Exactly solvable pieces for the spin-3/2 Heisenberg model on the J₁–J₂ face-centred cubic lattice, J = (1, 1/2)

Spins 3/2 sit on the infinite J₁–J₂ face-centred cubic lattice. Its 3D cell has one site (A), and A(1,0,0) is A shifted by (1,0,0) cells. Each cell's nine bonds form two symmetry classes:
class 1, J₁ = 1: A–A(1,0,0), A–A(0,1,0), A–A(0,0,1), A–A(1,−1,0), A–A(1,0,1), A–A(0,1,1) (first neighbours, making a connected net)
class 2, J₂ = 1/2: A–A(1,1,1), A–A(1,−1,1), A–A(1,−1,−1) (second neighbours, making separate nets)
H = Σ J Sᵢ·Sⱼ counts each bond once, with ħ = 1. Bound the ground-state energy per site, e.

Decimal bounds are rounded outwards (lower ones down, upper ones up). Gaps and percentages come from the printed numbers.

Let cₖ be the mean of ⟨S·S⟩ over class k. The classes have 6 and 3 bonds per site, so e = 6c₁ + (3/2)c₂. An operator inequality on a small piece, averaged over its symmetry copies, constrains c₁ and c₂ in any state. Minimizing e under such constraints gives a lower bound. A piece's sites are numbered as listed, and a sum of spins shares its letter with its quantum number.

Single bonds allow −15/4 ≤ c₁, c₂ ≤ 9/4, so e ≥ −225/8, with the optimum c = (−15/4, −15/4).

Stars.
(a) On the twelve-arm star {A, A(1,0,0), A(−1,0,0), A(0,1,0), A(0,−1,0), A(0,0,1), A(0,0,−1), A(1,−1,0), A(−1,1,0), A(1,0,1), A(−1,0,−1), A(0,1,1), A(0,−1,−1)}, K = S₂+…+S₁₃ and T = S₁+K give S₁·K = (1/2)T(T+1) − (1/2)K(K+1) − 15/8, with minimum −57/2 at (K, T) = (18, 33/2) (next −27 at (17, 31/2), then −51/2 at (16, 29/2)). Its twelve bonds of class 1 give 12c₁ ≥ −57/2, which the last optimum's −45 violates.
(b) On the 18-arm star {A, A(1,0,0), A(−1,0,0), A(0,1,0), A(0,−1,0), A(0,0,1), A(0,0,−1), A(1,−1,0), A(−1,1,0), A(1,0,1), A(−1,0,−1), A(0,1,1), A(0,−1,−1), A(1,1,1), A(1,−1,1), A(1,−1,−1), A(−1,1,1), A(−1,1,−1), A(−1,−1,−1)}, K = S₂+…+S₁₉ and T = S₁+K give S₁·K = (1/2)T(T+1) − (1/2)K(K+1) − 15/8, with minimum −42 at (K, T) = (27, 51/2) (next −81/2 at (26, 49/2), then −39 at (25, 47/2)). Its twelve class-1 and six class-2 bonds give 12c₁ + 6c₂ ≥ −42, which the last optimum's −135/2 violates.
By (a) and (b), e = (1/4)(12c₁) + (1/4)(12c₁ + 6c₂) ≥ −57/8 − 21/2 = −141/8, now at c = (−19/8, −9/4).

Simplices.
(c) On the 6-site simplex {A, A(1,0,0), A(0,0,−1), A(1,−1,0), A(0,−1,−1), A(1,−1,−1)}, T = S₁+…+S₆ gives (the sum of all pairs' products among S₁, S₂, S₃, S₄, S₅, S₆) = (1/2)T(T+1) − 45/4, with minimum −45/4 at T = 0 (next −41/4 at 1, then −33/4 at 2). Its twelve class-1 and three class-2 bonds give 12c₁ + 3c₂ ≥ −45/4, which the last optimum's −141/4 violates.
By (c), e = (1/2)(12c₁ + 3c₂) ≥ −45/8, now at c = (−5/4, 5/4).

Complete multipartite pieces.
(d) On the triangular bipyramid {A(0,1,0), A(1,0,1), A(0,1,1), A, A(1,0,0)}, K = S₄+S₅ and T = S₁+S₂+S₃+K give S₁·S₂ + S₁·S₃ + S₁·K + S₂·S₃ + S₂·K + S₃·K = (1/2)T(T+1) − (1/2)K(K+1) − 45/8, with minimum −45/4 at (K, T) = (3, 1/2) (next −39/4 at (3, 3/2), then −33/4 at (2, 1/2)). Its bonds 1–3, 1–4, 1–5, 2–3, 2–4, 2–5, 3–4 (class 1) and 1–2, 3–5 (class 2) give 7c₁ + 2c₂ ≥ −45/4, which the last optimum's −25/4 satisfies.
They gain nothing, as c = (−5/4, 5/4) still satisfies all 13 inequalities kept for these pieces. The others aren't listed here.

Pieces with weighted inner bonds gain nothing, as c = (−15/14, 15/28) has the same energy and satisfies the earlier ones and all 496 inequalities kept for these pieces, which aren't listed here.

Trial states give upper bounds.
Put A up, reversing with each step along the third axis. Then 3 of 6 and 3 of 3 bonds are antiparallel, so c = (0, −9/4) and e ≤ −27/8 = −3.375.
On each antiparallel bond of class 1, with i up and j down, now apply exp(−2iθ SˣᵢSʸⱼ), and write s = sin θ, u = cos θ. These gates commute, and a partner of spin S shortens a site's mean spin by u^(2S). Summing 2S over a site's partners gives m = 18. With g = uᵐ⁻¹, a gated bond's ⟨S·S⟩ is multiplied by gᵢgⱼ + s(gᵢ + gⱼ), and any other's by u^(2S) for each partner that its ends don't share:
  c₁ = (9/8)u²⁴ − (9/8)u³⁴ − (9/4)su¹⁷
  c₂ = −(9/4)u³⁶
At s = 0.07, c ≈ (−0.12533, −2.05960) and e ≤ −3.8413.

Each row keeps the pieces above it, except in the last column. Gaps run from the exact fractions above to the −3.8413 of the gated state, relative to its magnitude.
pieces added | inequalities kept for these pieces (the strongest for each left side) | e ≥ | gap | e ≥ from these and single bonds
single bonds | 4 | −28.1250 | 632% | −28.1250
stars | 4 | −17.6250 | 359% | −17.6250
simplices | 4 | −5.6250 | 46% | −5.6250
complete multipartite pieces | 13 | −5.6250 | 46% | −9.2813
pieces with weighted inner bonds | 496 | −5.6250 | 46% | −5.6250
The last column also rests on:
  11c₁ + 2c₂ ≥ −63/4, from equal weights on the complete multipartite graph of 1 + 1 + 2 + 2 sites {A, A(1,−1,0), A(1,0,0), A(0,−1,0), A(1,0,1), A(0,−1,−1)}
  40c₁ + 10c₂ ≥ −75/2, from weights 4 (3–4, 3–5, 3–6, 4–5, 4–6, 5–6), 3 (1–3, 1–4, 1–5, 1–6, 2–3, 2–4, 2–5, 2–6) and 2 (1–2) on the 6-site simplex {A, A(1,0,0), A(0,1,0), A(1,0,1), A(0,1,1), A(1,1,1)}
  for complete multipartite pieces, e = (9/16)(7c₁ + 2c₂) + (3/16)(11c₁ + 2c₂) ≥ −405/64 − 189/64 = −297/32
  for pieces with weighted inner bonds, e = (3/20)(40c₁ + 10c₂) ≥ −45/8
Of the inequalities kept in all rows together, 511 aren't printed above, as no bound in the table needs them.

So −5.6250 ≤ e ≤ −3.8413. With e ≤ −3.8413, single bonds and the lettered inequalities force −1.500 ≤ c₁ ≤ 0.298.

Varying J₂ alone also uses:
  6c₂ ≥ −15, from equal weights on the six-arm star {A, A(1,1,1), A(1,−1,1), A(1,−1,−1), A(−1,1,1), A(−1,1,−1), A(−1,−1,−1)}
  47c₁ ≥ −225/4, from weights 5 (1–2, 3–4, 5–6) and 4 (1–3, 1–4, 1–5, 1–6, 2–3, 2–4, 2–5, 2–6) on the 6-site piece {A, A(1,0,0), A(0,1,0), A(0,0,−1), A(1,−1,0), A(1,0,1)}
  138c₁ + 24c₂ ≥ −135, from weights 11 (1–2, 1–3, 2–3, 5–6, 5–7, 6–7) and 8 (1–4, 1–5, 1–6, 1–7, 2–4, 2–5, 2–6, 2–7, 3–4, 3–5, 3–6, 3–7) on the 7-site piece {A, A(1,0,0), A(0,1,0), A(0,0,−1), A(1,0,1), A(0,1,1), A(1,1,1)}
The bound is then a broken line:
J₂ | optimal c | e ≥
0 to 8/23 | (−225/188, 945/752) | −675/94 + (2835/752)J₂
8/23 to 1/2 | (−15/14, 15/28) | −45/7 + (45/28)J₂
1/2 to 2 | (−5/16, −5/2) | −15/8 − (15/2)J₂